Blume–Capel model on the honeycomb lattice, with J₁, J₂, J₃, J₄, h and D

The infinite honeycomb lattice consists of the integer points (x, y) with x − y not divisible by 3, with metric R² = x² + xy + y². Each site has a spin S = 0 or ±1, and H = Σ J SᵢSⱼ + Σ D Sᵢ² − Σ h Sᵢ, counting each pair once, with couplings labelled by symmetry class.

class | R² | example | pairs per site
1 | 1 | (1,0) to (0,1) | 3/2
2 | 3 | (2,0) to (0,1) | 3
3 | 4 | (−1,0) to (1,0) | 3/2
4 | 7 | (−2,0) to (0,1) | 3

Bound the ground-state energy per site, E₀, for (J₁, J₂, J₃, J₄, h, D) = (8, 1, 1, −1, 30, 6), (8, 4, 1, 1, 19, 9) and (3, 1, 1, −1, 13, 1).

With spatial averages M = ⟨S⟩, Q = ⟨S²⟩ and C = ⟨SᵢSⱼ⟩, the energy per site is E = (3/2)J₁C₁ + 3J₂C₂ + (3/2)J₃C₃ + 3J₄C₄ − hM + DQ. An inequality that holds in every state of a small cluster can be averaged over all the cluster's symmetry images. That makes it a linear constraint on these moments in any configuration, periodic or not. Below, a, b, c, … are the values on a cluster's sites, in order, and brackets give the classes of their pairs. Each step adds a constraint that the last optimum violates, and minimizes E again. The steps were picked from a wider search, with the final certificate known.

For (8, 1, 1, −1, 30, 6), E = −30M + 6Q + 12C₁ + 3C₂ + (3/2)C₃ − 3C₄. Term by term, E ≥ −99/2 at the moments (M, Q, C₁, C₂, C₃, C₄) = (1, 0, −1, −1, −1, 1).
On the site a (1,0), the integer N = a has ⟨N⟩ = M and ⟨N²⟩ = Q, so N(N−1) ≥ 0 gives L₁ = −M + Q ≥ 0. It was −1 at the last optimum; now linear programming gives E ≥ −87/2 at (1, 1, −1, −1, −1, 1).
On (1,0), (0,1) [in class 1], −a − b + ab ≥ −1 in all 3² states, so L₂ = 1 − 2M + C₁ ≥ 0. It was −2; now E ≥ −39/2 at (1, 1, 1, −1, −1, 1).
On the triangle a (1,0), b (3,1), c (0,2) [ac in class 2; ab, bc in 4], (a−b+c)(a−b+c−1) ≥ 0 gives L₃ = −M + 3Q + 2C₂ − 4C₄ ≥ 0. It was −4; now E ≥ −33/2 at (1, 1, 1, −1, −1, 0).
On a (1,0), b (2,0), c (0,1), d (0,2) [ab, ac, cd in 1; ad, bc in 2; bd in 3], N = a+b+c+d has ⟨N⟩ = 4M and ⟨N²⟩ = 4Q + 6C₁ + 4C₂ + 2C₃, so (N−2)(N−3) ≥ 0 gives L₄ = 3 − 10M + 2Q + 3C₁ + 2C₂ + C₃ ≥ 0. It was −5; now E ≥ −51/4 at (1/2, 1/2, 0, 1, −1, 3/4).
On (0,−1), (1,0), (2,0) [bc in 1; ab in 2; ac in 4], (b+c−a)(b+c−a−1) ≥ 0 gives L₅ = −M + 3Q + 2C₁ − 2C₂ − 2C₄ ≥ 0. It was −5/2; now E ≥ −12 at (1, 1, 1, 1, 0, 1).
On a (1,0), b (2,0), c (3,1), d (0,2) [ab in 1; ad, bc in 2; bd in 3; ac, cd in 4], N = a+b−c+d has ⟨N⟩ = 2M and ⟨N²⟩ = 4Q + 2C₁ + 2C₃ − 4C₄, so (N−1)(N−2) ≥ 0 gives L₆ = 1 − 3M + 2Q + C₁ + C₃ − 2C₄ ≥ 0. It was −1; now E ≥ −35/3 at (2/3, 2/3, 1/3, 4/9, 4/9, 5/9).
The certificate is E + 35/3 = L₁ + (47/6)L₂ + (1/2)L₃ + (7/6)L₄ + (1/6)L₅ + (1/3)L₆, in which no term is negative. From above, a search of periodic cells suggests S = 0 where x − y ≡ 1, 5 mod 9; otherwise S = +1 (6-site cell). Per cell SᵢSⱼ sums to 3 over 9, 8 over 18, 4 over 9 and 10 over 18 pairs, which matches the optimum, so E₀ = −35/3.
Relative to the ordering energy (a uniformly random configuration’s energy minus this one’s), 4 + 35/3 = 47/3, the gap went 241%, 203%, 50%, 31%, 6.9%, 2.1%, 0, and dropping one constraint reopens it to 2.1% (L₁), 19% (L₂), 9.6% (L₃), 31% (L₄), 2.1% (L₅) or 2.1% (L₆). For general couplings the multipliers are (2h − 6J₁ − 7J₂ − 5J₃ − 2J₄)/2 on L₁, (8h − 15J₁ − 28J₂ − 23J₃ − 26J₄ − 8D)/6 on L₂, (J₂ − J₃ − J₄)/2 on L₃, (6J₁ + 10J₂ + 5J₃ + 8J₄ − 2h + 2D)/6 on L₄, (6J₁ + 4J₂ + 2J₃ + 5J₄ − 2h + 2D)/6 on L₅ and (2J₃ + h − 3J₁ − 5J₂ − 4J₄ − D)/3 on L₆. Varying J₃ alone, the proof holds for 1/2 ≤ J₃ ≤ 7/5.

For (8, 4, 1, 1, 19, 9), E = −19M + 9Q + 12C₁ + 12C₂ + (3/2)C₃ + 3C₄. With L₁ to L₆, E ≥ −118/5 at (−1/10, 0, −1, −1, 1, −1).
On (2,0), (0,1) [in class 2], (a+b)(a+b−1) ≥ 0 gives L₇ = −M + Q + C₂ ≥ 0. It was −9/10; now E ≥ −73/4 at (−1/8, 7/8, −1, −1, −1, −1).
On (2,0), (0,1), (1,2) [all pairs in class 2], (a+b+c)(a+b+c−1) ≥ 0 gives L₈ = −M + Q + 2C₂ ≥ 0. It was −1; now E ≥ −271/18 at (−1/9, 0, −1, −1/18, −1, −1).
On the sites of L₂, (a+b)(a+b−1) ≥ 0 gives L₉ = −M + Q + C₁ ≥ 0. It was −8/9; now E ≥ −27/2 at (0, 1, −1, −1/2, −1, −1).
On a (0,−1), b (1,0), c (2,0), d (−1,1) [bc in 1; ab, ad, bd in 2; ac, cd in 4], N = a+b+c+d has ⟨N⟩ = 4M and ⟨N²⟩ = 4Q + 2C₁ + 6C₂ + 4C₄, so (N−1)(N−2) ≥ 0 gives L₁₀ = 1 − 6M + 2Q + C₁ + 3C₂ + 2C₄ ≥ 0. It was −3/2; now E ≥ −45/4 at (0, 1, −1, −1/2, −1, −1/4).
On the centred triangle a (1,−1), b (1,0), c (2,0), d (0,1) [ab, bc, bd in 1; ac, ad, cd in 2], N = a+b+c+d has ⟨N⟩ = 4M and ⟨N²⟩ = 4Q + 6C₁ + 6C₂, so N(N−1) ≥ 0 gives L₁₁ = −2M + 2Q + 3C₁ + 3C₂ ≥ 0. It was −5/2; now E ≥ −5 at (5/22, 17/22, −6/11, 2/11, −1, −13/22).
On (−2,0), (0,1) [in class 4], (a+b)(a+b−1) ≥ 0 gives L₁₂ = −M + Q + C₄ ≥ 0. It was −1/22; now E ≥ −129/26 at (3/13, 21/26, −7/13, 2/13, −1, −15/26).
On (−1,0), (1,0) [in class 3], (a+b)(a+b−1) ≥ 0 gives L₁₃ = −M + Q + C₃ ≥ 0. It was −11/26; now E ≥ −55/12 at (1/6, 1, −2/3, 1/9, −5/6, −5/6).
On a (1,0), b (2,0), c (−1,1), d (0,1), e (0,2) [ab, ad, cd, de in 1; ac, ae, bd, ce in 2; be in 3; bc in 4], N = a+b+c+2d+e has ⟨N⟩ = 6M and ⟨N²⟩ = 8Q + 14C₁ + 10C₂ + 2C₃ + 2C₄, so (N−1)(N−2) ≥ 0 gives L₁₄ = 1 − 9M + 4Q + 7C₁ + 5C₂ + C₃ + C₄ ≥ 0. It was −41/18; now E ≥ −17/8 at (1/4, 1/4, 0, 0, 1/4, 0).
The certificate is E + 17/8 = (1/24)L₁ + (7/8)L₈ + (5/8)L₁₀ + (7/24)L₁₁ + (1/4)L₁₂ + (3/2)L₁₄. Take S = +1 at (0,1), (2,1); otherwise S = 0, with periods (2,2), (−2,4) (8-site 2×2 cell). Per cell SᵢSⱼ sums to 0 over 12, 0 over 24, 3 over 12 and 0 over 24 pairs, which matches the optimum, so E₀ = −17/8.
Relative to the ordering energy, 6 + 17/8 = 65/8, the gap went 264%, 198%, 159%, 140%, 112%, 35%, 35%, 30%, 0, and dropping one constraint reopens it to 3.7% (L₈), 12% (L₁₀), 3.5% (L₁₁), 0.51% (L₁₂) or 30% (L₁₄). Dropping just L₁ costs nothing. As C₄ = −L₁ + L₁₂, any configuration within ε of E₀ has −24ε ≤ C₄ ≤ 4ε.

For (3, 1, 1, −1, 13, 1), E = −13M + Q + (9/2)C₁ + 3C₂ + (3/2)C₃ − 3C₄. With L₁ to L₁₄, E ≥ −586/77 at (30/77, 1, −17/77, −1/22, −27/77, 97/154).
On the sites of L₃, −ab + ac − bc ≥ −1 in all 3³ states, so L₁₅ = 1 + C₂ − 2C₄ ≥ 0. It was −47/154; now E ≥ −1097/150 at (28/75, 1, −19/75, 1/25, −44/75, 13/25).
On the regular hexagon a (1,0), b (2,0), c (0,1), d (2,1), e (0,2), f (1,2) [ab, ac, bd, ce, df, ef in 1; ad, ae, bc, bf, cf, de in 2; af, be, cd in 3], N = a+b+c+d+e+f has ⟨N⟩ = 6M and ⟨N²⟩ = 6Q + 12C₁ + 12C₂ + 6C₃, so (N−3)(N−4) ≥ 0 gives L₁₆ = 2 − 7M + Q + 2C₁ + 2C₂ + C₃ ≥ 0. It was −47/75; now E ≥ −7 at (1, 1, 1, 2/3, 2/3, 5/6).
On the sites of L₁₆, N = a+b+c+d+e+f has ⟨N⟩ = 6M and ⟨N²⟩ = 6Q + 12C₁ + 12C₂ + 6C₃, so (N−4)(N−5) ≥ 0 gives L₁₇ = 10 − 27M + 3Q + 6C₁ + 6C₂ + 3C₃ ≥ 0. It was −2; now E ≥ −41/6 at (2/3, 1, 1/3, 4/9, 1/9, 13/18).
On a (1,0), b (2,0), c (3,1), d (0,2), add these lines, whose means follow the arrows:
  c − (a + b + d) → −2M
  ab → C₁
  ad − bc → 0, in class 2
  bd → C₃
  −(ac + cd) → −2C₄
Over 3⁴ states the least sum is −2, so L₁₈ = 2 − 2M + C₁ + C₃ − 2C₄ ≥ 0. It was −1/3; now E ≥ −20/3 at (2/3, 8/9, 1/3, 10/27, 10/27, 37/54).
The certificate is E + 20/3 = 2L₂ + L₁₅ + (1/2)L₁₆ + (1/6)L₁₇ + (1/2)L₁₈. Take S = −1 where 4x − y ≡ 1, 8 mod 18; otherwise S = +1 (12-site cell). Per cell SᵢSⱼ sums to 6 over 18, 12 over 36, 6 over 18 and 24 over 36 pairs, and the moments are (2/3, 1, 1/3, 1/3, 1/3, 2/3), so E₀ = −20/3.
Relative to the ordering energy, 2/3 + 20/3 = 22/3, the gap went 13%, 8.8%, 4.5%, 2.3%, 0, and dropping one constraint reopens it to 9.1% (L₂), 2.3% (L₁₅), 3.4% (L₁₆), 4.5% (L₁₇) or 2.3% (L₁₈). The simpler choice of S = 0 where x − y ≡ 1, 5 mod 9; otherwise S = +1 (6-site cell) has moments (2/3, 2/3, 1/3, 4/9, 4/9, 5/9), so the certificate's nonzero terms are L₁₅ = 1/3 and L₁₈ = 1/3, and it lies 1/3 + (1/2)·(1/3) = 1/2 above the lower bound.

The searches whose results were kept took 0.4 s.